Ising model on the three-layer fcc(100) film, with J₁, J₁′, J₁″, J₂, J₂′ and J₂″

The infinite three-layer fcc(100) film consists of the integer points (x, y, z) with x + y + z even and z = 0, 2 (type A) or 1 (type B), with metric R² = x² + y² + z². Each site has a spin σ = ±1, and H = Σ J σᵢσⱼ, counting each pair once, with couplings labelled by symmetry class.

class | R² | example | pairs per site
1 | 2 | (0,0,0) to (1,0,1), A–B | 8/3
1′ | 2 | (0,0,0) to (1,1,0), A–A | 4/3
1″ | 2 | (1,0,1) to (0,1,1), B–B | 2/3
2 | 4 | (0,0,0) to (2,0,0), A–A, Δz = 0 | 4/3
2′ | 4 | (−1,0,1) to (1,0,1), B–B | 2/3
2″ | 4 | (0,0,0) to (0,0,2), A–A, Δz = ±2 | 1/3

Bound the ground-state energy per site, E₀, for (J₁, J₁′, J₁″, J₂, J₂′, J₂″) = (8, 1, −1, 6, 1, 4), (−4, 2, −1, 2, 2, 3), (−4, 2, 2, 2, 1, −3) and (4, 2, 3, 3, −1, −2).

With spatial averages C = ⟨σᵢσⱼ⟩, the energy per site is E = (8/3)J₁C₁ + (4/3)J₁′C₁′ + (2/3)J₁″C₁″ + (4/3)J₂C₂ + (2/3)J₂′C₂′ + (1/3)J₂″C₂″. An inequality that holds in every state of a small cluster can be averaged over all the cluster's symmetry images. That makes it a linear constraint on these moments in any configuration, periodic or not. Below, a, b, c, … are the values on a cluster's sites, in order, and brackets give the classes of their pairs. Each step adds a constraint that the last optimum violates, and minimizes E again. The steps were picked from a wider search, with the final certificate known.

For (8, 1, −1, 6, 1, 4), E = (64/3)C₁ + (4/3)C₁′ − (2/3)C₁″ + 8C₂ + (2/3)C₂′ + (4/3)C₂″. Term by term, E ≥ −100/3 at the moments (C₁, C₁′, C₁″, C₂, C₂′, C₂″) = (−1, −1, 1, −1, −1, −1).
On the right triangle a (0,0,0), b (2,0,0), c (1,0,1) [ac, bc in class 1; ab in 2], ⟨(a+b+c)²⟩ = 3 + 4C₁ + 2C₂ ≥ 1, as the sum is odd, so L₁ = 1 + 2C₁ + C₂ ≥ 0. It was −2 at the last optimum; now linear programming gives E ≥ −52/3 at (−1, −1, 1, 1, −1, −1).
On the right triangle a (0,0,0), b (1,0,1), c (0,0,2) [ab, bc in 1; ac in 2″], (a+b+c)² ≥ 1 gives L₂ = 1 + 2C₁ + C₂″ ≥ 0. It was −2; now E ≥ −44/3 at (−1, −1, 1, 1, −1, 1).
On (0,0,0), (1,1,0), (1,0,1) [ac, bc in 1; ab in 1′], (a+b+c)² ≥ 1 gives L₃ = 1 + 2C₁ + C₁′ ≥ 0. It was −2; now E ≥ −12 at (−1, 1, 1, 1, −1, 1).
On (−1,0,1), (1,0,1), (0,1,1) [ac, bc in 1″; ab in 2′], (a+b−c)² ≥ 1 gives L₄ = 1 − 2C₁″ + C₂′ ≥ 0. It was −2; now E ≥ −34/3 at (−1, 1, 0, 1, −1, 1).
On (0,0,0), (−1,0,1), (1,0,1) [ab, ac in 1; bc in 2′], (a+b+c)² ≥ 1 gives L₅ = 1 + 2C₁ + C₂′ ≥ 0. It was −2, but (0, −1, 0, −1, −1, −1) still reaches −34/3.
On (0,0,0), (2,0,0), (1,1,0) [ac, bc in 1′; ab in 2], (a+b+c)² ≥ 1 gives L₆ = 1 + 2C₁′ + C₂ ≥ 0. It was −2; now E ≥ −100/9 at (−1/3, −1/3, 1/3, −1/3, −1/3, −1/3).
On a (1,−1,0), b (0,0,0), c (2,0,0), d (1,1,0), e (1,0,1) [ae, be, ce, de in 1; ab, ac, bd, cd in 1′; ad, bc in 2], ⟨(a+b+c+d+e)²⟩ = 5 + 8C₁ + 8C₁′ + 4C₂ ≥ 1, so L₇ = 1 + 2C₁ + 2C₁′ + C₂ ≥ 0. It was −2/3; now E ≥ −11 at (−1/2, 0, 1/2, 0, 0, 0).
The certificate is E + 11 = (47/6)L₁ + (4/3)L₂ + L₃ + (1/3)L₄ + (1/3)L₅ + (1/6)L₇, in which no term is negative. From above, a search of periodic cells suggests σ = −1 only where 7x − y + 4z ≡ 0, 1, 2, 3, 9, 10, 11, 12 mod 16 (24-site cell). Per cell 48 of 64, 16 of 32, 4 of 16, 16 of 32, 8 of 16 and 4 of 8 pairs are antiparallel, which matches the optimum, so E₀ = −11.
Relative to the ordering energy (a uniformly random configuration’s energy minus this one’s), 11, the gap went 203%, 58%, 33%, 9.1%, 3.0%, 3.0%, 1.0%, 0, and dropping one constraint reopens it to 142% (L₁), 21% (L₂), 9.1% (L₃), 3.0% (L₄), 3.0% (L₅) or 1.0% (L₇). For general couplings the multipliers are (4J₁ − 4J₁′ − J₁″ + 4J₂ − 2J₂′ − J₂″)/6 on L₁, J₂″/3 on L₂, (4J₁ − J₁″ − 4J₂ − 2J₂′ − J₂″)/3 on L₃, −J₁″/3 on L₄, (J₁″ + 2J₂′)/3 on L₅ and (4J₁′ + J₁″ + 4J₂ + 2J₂′ + J₂″ − 4J₁)/6 on L₇. Varying J₁′ alone, the proof holds for 3/4 ≤ J₁′ ≤ 51/4. Below 3/4 the structure is beaten by σ = −1 on type A and σ = +1 on type B, with moments (−1, 1, 1, 1, 1, 1). Above 51/4 it is beaten by σ = −1 only at (0,0,0), (0,2,0), (1,0,1), (0,1,1), (1,1,2), (1,3,2), with periods (2,2,0), (2,−2,0) (12-site cell), with moments (0, −1, 0, 1, −1, −1).

For (−4, 2, −1, 2, 2, 3), E = −(32/3)C₁ + (8/3)C₁′ − (2/3)C₁″ + (8/3)C₂ + (4/3)C₂′ + C₂″. With L₁ to L₇, E ≥ −47/3 at (1, 0, 0, −1, −1, −1).
On the sites of L₁, (a+b−c)² ≥ 1 gives L₈ = 1 − 2C₁ + C₂ ≥ 0. It was −2; now E ≥ −13 at (1, −1, 0, 1, −1, −1).
On the sites of L₃, (a+b−c)² ≥ 1 gives L₉ = 1 − 2C₁ + C₁′ ≥ 0. It was −2; now E ≥ −23/3 at (1, 1, 0, 1, −1, −1).
On the sites of L₂, (a−b+c)² ≥ 1 gives L₁₀ = 1 − 2C₁ + C₂″ ≥ 0. It was −2; now E ≥ −7 at (1/3, −1/3, 0, −1/3, −1, −1/3).
On the sites of L₅, (b+c−a)² ≥ 1 gives L₁₁ = 1 − 2C₁ + C₂′ ≥ 0. It was −2/3; now E ≥ −19/3 at (1/3, −1/3, 1/3, −1/3, −1/3, −1/3).
On the sites of L₇, ⟨(a+b+c+d−e)²⟩ = 5 − 8C₁ + 8C₁′ + 4C₂ ≥ 1, so L₁₂ = 1 − 2C₁ + 2C₁′ + C₂ ≥ 0. It was −2/3; now E ≥ −17/3 at (1/2, 0, 1/2, 0, 0, 0).
The certificate is E + 17/3 = (1/3)L₄ + (5/3)L₈ + (2/3)L₉ + L₁₀ + L₁₁ + L₁₂. Take σ = −1 only where 7x − y + 4z ≡ 0, 1, 3, 4, 6, 9, 11, 14 mod 16 (24-site cell). Per cell 16 of 64, 16 of 32, 4 of 16, 16 of 32, 8 of 16 and 4 of 8 pairs are antiparallel, which matches the optimum, so E₀ = −17/3.
Relative to the ordering energy, 17/3, the gap went 176%, 129%, 35%, 24%, 12%, 0, and dropping one constraint reopens it to 5.9% (L₄), 59% (L₈), 12% (L₉), 18% (L₁₀), 18% (L₁₁) or 12% (L₁₂). As C₁ = 1/2 − (1/4)L₈ − (1/2)L₉ + (1/4)L₁₂, any configuration within ε of E₀ has 1/2 − (3/4)ε ≤ C₁ ≤ 1/2 + (1/4)ε.

For (−4, 2, 2, 2, 1, −3), E = −(32/3)C₁ + (8/3)C₁′ + (4/3)C₁″ + (8/3)C₂ + (2/3)C₂′ − C₂″. With L₁ to L₁₂, E ≥ −23/3 at (1/2, 0, −1, 0, 0, 1).
On the sites of L₄, (a+b+c)² ≥ 1 gives L₁₃ = 1 + 2C₁″ + C₂′ ≥ 0. It was −1; now E ≥ −7 at (1, 1, −1, 1, 1, 1).
On (0,0,0), (1,0,1), (0,1,1) [ab, ac in 1; bc in 1″], (b+c−a)² ≥ 1 gives L₁₄ = 1 − 2C₁ + C₁″ ≥ 0. It was −2; now E ≥ −19/3 at (1/2, 0, 0, 0, 0, 1).
The certificate is E + 19/3 = (5/3)L₈ + (2/3)L₉ + (2/3)L₁₁ + L₁₂ + (4/3)L₁₄ + (1 − C₂″). Take σ = −1 only where y ≡ 0, 1 mod 4 (12-site cell). Per cell 8 of 32, 8 of 16, 4 of 8, 8 of 16, 4 of 8 and 0 of 4 pairs are antiparallel, which matches the optimum, so E₀ = −19/3.
Relative to the ordering energy, 19/3, the gap went 21%, 11%, 0, and dropping one constraint reopens it to 53% (L₈), 11% (L₉), 11% (L₁₁), 11% (L₁₂) or 11% (L₁₄). The simpler choice of σ = +1 everywhere has moments (1, 1, 1, 1, 1, 1), so the certificate's nonzero term is L₁₂ = 2, and it lies 2 above the lower bound.

For (4, 2, 3, 3, −1, −2), E = (32/3)C₁ + (8/3)C₁′ + 2C₁″ + 4C₂ − (2/3)C₂′ − (2/3)C₂″. With L₁ to L₁₄, E ≥ −26/3 at (−1/2, 0, −1, 0, 1, 1).
On the sites of L₁₄, (a+b+c)² ≥ 1 gives L₁₅ = 1 + 2C₁ + C₁″ ≥ 0. It was −1; now E ≥ −22/3 at (0, 0, −1, −1, 1, 1).
The certificate is E + 22/3 = (8/3)L₁ + (4/3)L₇ + (4/3)L₁₅ + (2/3)(1 + C₁″) + (2/3)(1 − C₂′) + (2/3)(1 − C₂″). Take σ = −1 only at (0,0,0), (1,1,0), (1,0,1), (1,2,1), (0,0,2), (1,1,2), with periods (2,2,0), (2,−2,0) (12-site cell). Per cell 16 of 32, 8 of 16, 8 of 8, 16 of 16, 0 of 8 and 0 of 4 pairs are antiparallel, which matches the optimum, so E₀ = −22/3.
Relative to the ordering energy, 22/3, the gap went 18%, 0, and dropping one constraint reopens it to 55% (L₁), 6.1% (L₇) or 18% (L₁₅). For general couplings the multipliers are (4J₂ − 2J₁′)/3 on L₁, 2J₁′/3 on L₇, (4J₁ − 4J₂)/3 on L₁₅, (2J₁″ + 4J₂ − 4J₁)/3 on (1 + C₁″), −2J₂′/3 on (1 − C₂′) and −J₂″/3 on (1 − C₂″). Varying J₂′ alone, the proof holds for J₂′ ≤ 0.

The searches whose results were kept took 0.7 s.